Weighted clusters for the spin-1 XXZ model on a 1/3-depleted body-centred cubic lattice, J = (1, 1), Δ = 1.5

Spins 1 sit on an infinite body-centred cubic lattice with 1/3 of its sites removed. Its 3D cell has four sites (A, B1, B2, C), and B1(−1,0,0) is B1 shifted by (−1,0,0) cells. Each cell's eight bonds form two symmetry classes:
class 1, J₁ = 1: A–B1, A–B1(−1,0,0), A–B1(0,1,0), A–B2, A–B2(1,0,0), A–B2(0,−1,0) (making sheets)
class 2, J₂ = 1: A–C, A–C(0,0,−1) (making chains)
H = Σ J (SˣᵢSˣⱼ + SʸᵢSʸⱼ + Δ SᶻᵢSᶻⱼ) counts each bond once, with Δ = 1.5 and ħ = 1. Bound the ground-state energy per site, e.

Bounds are rounded outwards (lower ones down, upper ones up), and the levels in the term-by-term sum down. Gaps and percentages come from the printed numbers.

Let t₁, t₂ be the means of ⟨SˣSˣ + SʸSʸ⟩ over each class and z₁, z₂ those of ⟨SᶻSᶻ⟩ over each class. Then e = 1.5 t₁ + 0.5 t₂ + 2.25 z₁ + 0.75 z₂. One bond splits by its total Sᶻ, with levels −0.75 ± √2.5625, −1.5, −1, 1, 1.5. Term by term, e ≥ −2 × 2.3508 = −4.7016.

Any state bounds e from above. These repeat a unit along the given cell vectors, perhaps with commuting or disjoint gates on top, so that interval arithmetic can evaluate them on the infinite lattice.
optimized unit | repeated by | e ≤
four unentangled spins | (1,0,0) (0,1,0) (0,0,1) | −3 + 10⁻⁶
four spins with 8 commuting gates exp(−iθSᶻSᶻ), one a bond, in local axes | (1,0,0) (0,1,0) (0,0,1) | −3.1337
two 10-site clusters | (2,2,−1) (1,0,1) (0,1,1) | −3.0757
two 10-site clusters joined by five 3-site gates | (1,2,0) (1,0,1) (1,−1,−1) | −3.1136

For Anderson's cluster bound, spread one cell's total couplings, 6 for t₁, 2 for t₂, 9 for z₁ and 3 for z₂, over the matching terms in a cluster, to make an operator W. Averaged over its symmetry copies, ⟨W⟩ = 4e in the ground state, so e ≥ λ/4 for its lowest eigenvalue λ. The weights can be tuned, and other terms added with weights that cancel over equivalent places, since neither changes that average. These are five of 28 clusters tried with tuned weights, each the best trade-off of bound and simplicity in its size range, except IV, picked as a weaker contrast:
I, a class-2 bond with two of its eight neighbours: A, C, B1(−1,0,0), B1(0,1,0)
II, C with one of its two neighbours and three further sites: C, A, B1, B1(−1,0,0), B1(0,1,0)
III, A with six of its eight neighbours: A, B1, B1(−1,0,0), B1(0,1,0), B2(1,0,0), B2(0,−1,0), C(0,0,−1)
IV, B1 with its three neighbours and three further sites: B1, A, A(1,0,0), A(0,−1,0), C(0,0,−1), C(1,0,−1), C(0,−1,−1)
V, A with its eight neighbours: A, C, C(0,0,−1), B1, B2, B1(−1,0,0), B1(0,1,0), B2(1,0,0), B2(0,−1,0)

The table has certified lower bounds on e, with the number of free weights in brackets. The gap is from a row's best bound to the best trial state's energy, relative to that energy's magnitude, 3.1337.
cluster | sites | bonds by class | equal weights | tuned weights | added one- and two-site terms | added three-site terms | gap | seconds
I | 4 | 2+1 | −3.4660 | none free | none free | none free | 11% | 0.1
II | 5 | 3+1 | −3.3363 | none free | none free | none free | 6.5% | 0.1
III | 7 | 5+1 | −3.2342 | −3.2342 (4) | −3.2342 (20) | −3.2342 (87) | 3.2% | 0.7
IV | 7 | 3+3 | −3.4030 | none free | none free | none free | 8.6% | 0.2
V | 9 | 6+2 | −3.1671 | none free | none free | not run | 1.1% | 2
The 5 sites of II beat the 7 of IV by 0.0667.

Number the sites of V from 1 to 9. Equal weights put 1 for t₁ on 1–4, 1–5, 1–6, 1–7, 1–8, 1–9; 1 for t₂ on 1–2, 1–3; 1.5 for z₁ on 1–4, 1–5, 1–6, 1–7, 1–8, 1–9; 1.5 for z₂ on 1–2, 1–3. For total Sᶻ = 5, 6, 7, 8, 9, W's lowest levels are −11.1739, −11.8882, −12.6680, −0.7134, 12.0000, and no other sector goes below the least of them. Interval Cholesky factorization proves W ≥ −12.6681, so e ≥ −3.1671.

So −3.1671 ≤ e ≤ −3.1337, which is 0.1337 to 0.1671 below the unentangled state's −3. Quantum Monte Carlo on 864 sites at temperature 1/20 gives an uncertified −3.1396 ± 0.0005, 82% of the way from the lower bound to the upper.
uncertified mean | optimum of cluster V | best trial state | difference × coefficient in e
t₁ | −0.1670 | −0.1270 | 0.0600
t₂ | −0.1670 | −0.1413 | 0.0129
z₁ | −0.9443 | −0.9568 | −0.0281
z₂ | −0.9443 | −0.9599 | −0.0117
The last column adds up to 0.0331, which differs from cluster V's gap of 0.0334 owing to rounding.

Retuning cluster III, without added terms, at other values of Δ gives these bounds, beside its uncertified means:
Δ | e ≥ | t₁ | t₂ | z₁ | z₂
0 | −2.1638 | −1.07 | −1.11 | −0.08 | −0.12
0.5 | −2.2537 | −1.06 | −1.13 | −0.07 | −0.15
1 | −2.3496 | −0.78 | −0.90 | −0.35 | −0.42
2 | −4.1755 | −0.15 | −0.25 | −0.96 | −0.96
2.5 | −5.1403 | −0.12 | −0.20 | −0.97 | −0.97
3.5 | −7.1002 | −0.09 | −0.14 | −0.99 | −0.99
Used as a trial state at another Δ, the original ground state has energy e + (1.5 z₁ + 0.5 z₂)(Δ − 1.5), which can't be below that row's bound. Since e ≤ −3.1337, Δ = 3.5 gives 1.5 z₁ + 0.5 z₂ ≥ (−7.1002 + 3.1337)/2 ≥ −1.984 and Δ = 1 gives 1.5 z₁ + 0.5 z₂ ≤ (−2.3496 + 3.1337)/(−0.5) ≤ −1.568.